A particle in a convex hexagon

The vertices are A(1, 0), B(5, 0), C(8, 2), D(7, 3), E(2, 6) and F(0, 2). Bound the lowest eigenvalue λ of the continuum −∇² with hard walls.

Bounds are rounded outwards (lower ones down, upper ones up), and mean energies are rounded up. Gaps and errors come from the printed bounds.

Each side has a linear function d that vanishes on it, and a point's distance from it is d/|∇d|.

side | function | length | value at (3, 2) | length/distance
AB | d₁ = y | 4 | 2 | 2
BC | d₂ = 3y + 10 − 2x | √13 | 10 | 13/10
CD | d₃ = 10 − x − y | √2 | 5 | 2/5
DE | d₄ = 36 − 3x − 5y | √34 | 17 | 2
EF | d₅ = 2x + 2 − y | 2√5 | 6 | 5/3
FA | d₆ = 2x + y − 2 | √5 | 6 | 5/6

The area is S = 29, the perimeter P = 21.559, and the last column adds up to Q = 8.2000. As 13d₁ + 2d₄ + 3d₅ = 78, the inradius is R ≤ 78/(13 + 2√34 + 3√5) ≤ 2.487. With j = 2.4048255… the first zero of J₀, the classical inequalities for convex regions give:

name | inequality | bound
Hersch | λ ≥ (π/2R)² | 0.3989
Makai | λ ≥ (πP/4S)² | 0.3409
Faber–Krahn | λ ≥ πj²/S | 0.6264
Pólya–Szegő | λ ≤ j²Q/2S | 0.8177
Pólya | λ ≤ (πP/2S)² | 1.364

Next, |∇ψ|² = (1/5)(∂xψ − ∂yψ)² + (1/8)(2∂xψ − ∂yψ)² + (3/40)(2∂xψ + 3∂yψ)². The longest chords in these directions are (24/5)×(1, −1) (between E and (34/5, 6/5)), (16/5)×(2, −1) (between C and (8/5, 26/5)) and (11/7)×(2, 3) (between A and (29/7, 33/7)). On a chord t×v, the squared derivative along v costs at least π²/t², so λ ≥ π²(5/576 + 25/2048 + 147/4840) ≥ 0.5059.

Barta's bound is the infimum of −∇²φ/φ for a positive φ. With φ = d₁^0.6 d₂^0.4 d₄ d₅^0.8 d₆^0.4 that ratio is

0.24/d₁² + 3.12/d₂² + 0.8/d₅² + 1.2/d₆² − 1.44/(d₁d₂) + 6/(d₁d₄) + 0.96/(d₁d₅) − 0.48/(d₁d₆) + 7.2/(d₂d₄) + 4.48/(d₂d₅) + 0.32/(d₂d₆) + 1.6/(d₄d₅) + 8.8/(d₄d₆) − 1.92/(d₅d₆).

Exact Bernstein coefficients on 12 triangles show it to be at least 0.449. At (2.9, 2.5), where d = (2.5, 11.7, 4.6, 14.8, 5.3, 6.3), it is 0.4503. This bound is below Faber–Krahn's.

Crouzeix–Raviart elements prove λ₂ ≥ 1.50, so Temple's bound is mean − variance/(1.50 − mean). The trial states are d₁d₂d₃d₄d₅d₆ times a polynomial. The mean energy and variance below belong to the polynomial that is best for Temple, and Rayleigh's upper bound has its own.

degree | terms | mean | variance | Temple | Rayleigh | gap/Rayleigh | time
0 | 1 | 0.7396 | 0.21392 | 0.4582 | 0.7396 | 38% | 6 ms
1 | 3 | 0.7630 | 0.2081 | 0.4806 | 0.7311 | 34% | 6 ms
2 | 6 | 0.7855 | 0.1552 | 0.5682 | 0.7194 | 21% | 7 ms
4 | 15 | 0.80122 | 0.1156 | 0.6357 | 0.7120 | 11% | 10 ms
6 | 28 | 0.79751 | 0.09401 | 0.6636 | 0.7106 | 6.6% | 20 ms
8 | 45 | 0.7951 | 0.08475 | 0.6748 | 0.70987 | 4.9% | 40 ms

Lehmann–Goerisch with 811 quintic finite-element functions gives 0.7093373 ≤ λ ≤ 0.7093379. Measured from the latter, Temple's error at degree 8 is about 65 times Rayleigh's. At D, with 166.0°, ψ grows as r^1.08, but these polynomials as r².